Periodic minorants for the fluxonium potential 0.5φ² − 2 cos φ − 0.2 cos 2φ

A Josephson junction shunted by an inductor, at zero flux, has H = 4n² + V in units of its charging energy, with V = 0.5φ² − 2 cos φ − 0.2 cos 2φ. Here n = −i d/dφ, and φ runs over the whole line. Bound the two lowest levels, E₀ and E₁.

Bounds, including those on π² and E₁ − E₀, are rounded outwards (lower ones down, upper ones up). Gaps come from the printed numbers.

Replacing the cosines by −2.2 leaves an oscillator of frequency √8, so E₀ ≥ −0.79 and E₁ ≥ 2.04. To do better, take a whole number M, put z = cos(φ/M), and keep the first J of the positive terms in φ² = M²[2(1 − z) + (1/3)(1 − z)² + (4/45)(1 − z)³ + …], for |φ| ≤ πM. Neumann cuts at ±πM only lower the levels, so in each parity the lesser of the inner level and the least V outside is a lower bound. With M = 2, V > 17.4 outside, as π² > 9.8, and J = 1 gives V ≥ −1.6z⁴ − 2.4z² − 4z + 5.8 inside. The inner problem's lowest even and odd states ψ have the sign of a factor G, so μₜ = ∫zᵗGψ dφ are moments of a positive measure (Handy and Bessis). Write (H − E)Gh(z) = GR, with primes for d/dz. Then ∫GRψ dφ = 0 is their recursion.
For E₀, with G = 1 and μ₀ = 1:
  R = (z² − 1)h″ + zh′ + (−1.6z⁴ − 2.4z² − 4z + 5.8 − E)h
  −1.6μₜ₊₄ − 2.4μₜ₊₂ − 4μₜ₊₁ + [0.2(5t² + 29) − E]μₜ − t(t − 1)μₜ₋₂ = 0
  μ₄ = 3.625 − 0.625E − 2.5μ₁ − 1.5μ₂
  μ₅ = 4.25μ₁ − 0.625Eμ₁ − 2.5μ₂ − 1.5μ₃
  μ₆ = (−107 + 15E + 60μ₁ + 134μ₂ − 10Eμ₂ − 40μ₃)/16
At E = 0,
  h = z⁴ + z² + 0.2z + 0.6
  h′ = 4z³ + 2z + 0.2
  h″ = 12z² + 2
  R = −1.6z⁸ − 4z⁶ − 4.32z⁵ + 18.44z⁴ − 4.48z³ − 4.44z² − 1.04z + 1.48
R is positive for −1 < z < 1. As h > 0 too, the local energy E + R/h exceeds E, and E₀ > 0 (Barta).
For E₁, with G = sin(φ/4) and μ₀ = 1:
  R = (z² − 1)h″ + (2z + 1)h′ + (−1.6z⁴ − 2.4z² − 4z + 6.05 − E)h
  −1.6μₜ₊₄ − 2.4μₜ₊₂ − 4μₜ₊₁ + [0.05(20t² + 20t + 121) − E]μₜ + tμₜ₋₁ − t(t − 1)μₜ₋₂ = 0
  μ₄ = (121 − 20E − 80μ₁ − 48μ₂)/32
  μ₅ = (20 + 161μ₁ − 20Eμ₁ − 80μ₂ − 48μ₃)/32
  μ₆ = (−443 + 60E + 320μ₁ + 626μ₂ − 40Eμ₂ − 160μ₃)/64
At E = 4.26,
  h = z⁶ + 2z⁵ + 3z⁴ + 5.4z³ + 8.8z² + 9.2z + 4.84
  h′ = 6z⁵ + 10z⁴ + 12z³ + 16.2z² + 17.6z + 9.2
  h″ = 30z⁴ + 40z³ + 36z² + 32.4z + 17.6
  R = −1.6z¹⁰ − 3.2z⁹ − 7.2z⁸ − 17.44z⁷ + 14.51z⁶ + 29.9z⁵ − 5.094z⁴ − 10.814z³ + 0.336z² + 0.708z + 0.2636
R is positive for −1 < z < 1, with minimum 0.020 at z ≈ 0.502. Also h > 0, so E₁ > 4.26.

The table has the best bounds found for other M and J too, each with an exactly checked h. Diagonalization guides the choice of M, E and the highest moment, and the times leave out the lower orders run first. The gap is from E₀'s lower bound to its best upper bound, which is given below, relative to E₁ − E₀ ≈ 4.30.

M | J | highest moment in either parity | E₀ ≥ | E₁ ≥ | gap | seconds
2 | 1 | 16 | 0.216 | 4.31 | 0.0070 | 0.2
2 | 2 | 16 | 0.2415 | 4.491 | 0.0010 | 0.3
3 | 1 | 20 | 0.233 | 4.450 | 0.0030 | 0.5
3 | 3 | 24 | 0.24588 | 4.5423 | 2.9×10⁻⁵ | 0.6
4 | 4 | 32 | 0.2460012 | 4.544274 | 6.2×10⁻⁷ | 1
5 | 8 | 40 | 0.246003832 | 4.54433184 | 4.4×10⁻⁹ | 3

For M = 3 and J = 3 the potential is −6.4z⁶ + 9.6z⁴ − 8.4z³ − 0.9z² − 7.2z + 11.1. Moments up to z⁸, z¹², z¹⁶, z²⁰ and z²⁴ give E₀ ≥ −0.75, 0.177, 0.2440, 0.24585 and 0.24588.

From above, a Gaussian of variance v, and φ times it, have the energies
  1/v + 0.5v − 2 exp(−0.5v) − 0.2 exp(−2v)
  3/v + 1.5v − 2(1 − v) exp(−0.5v) − 0.2(1 − 4v) exp(−2v)

oscillator states of each parity | v | E₀ ≤ | E₁ ≤
1 | 1 | 0.260 | 4.582
4 | 1 | 0.24612 | 4.54476
12 | 0.7 | 0.246003851 | 4.54433198
45 | 0.6 | 0.246003851 | 4.54433198

So the best bounds put the transition energy E₁ − E₀ in [4.298327989, 4.298328148].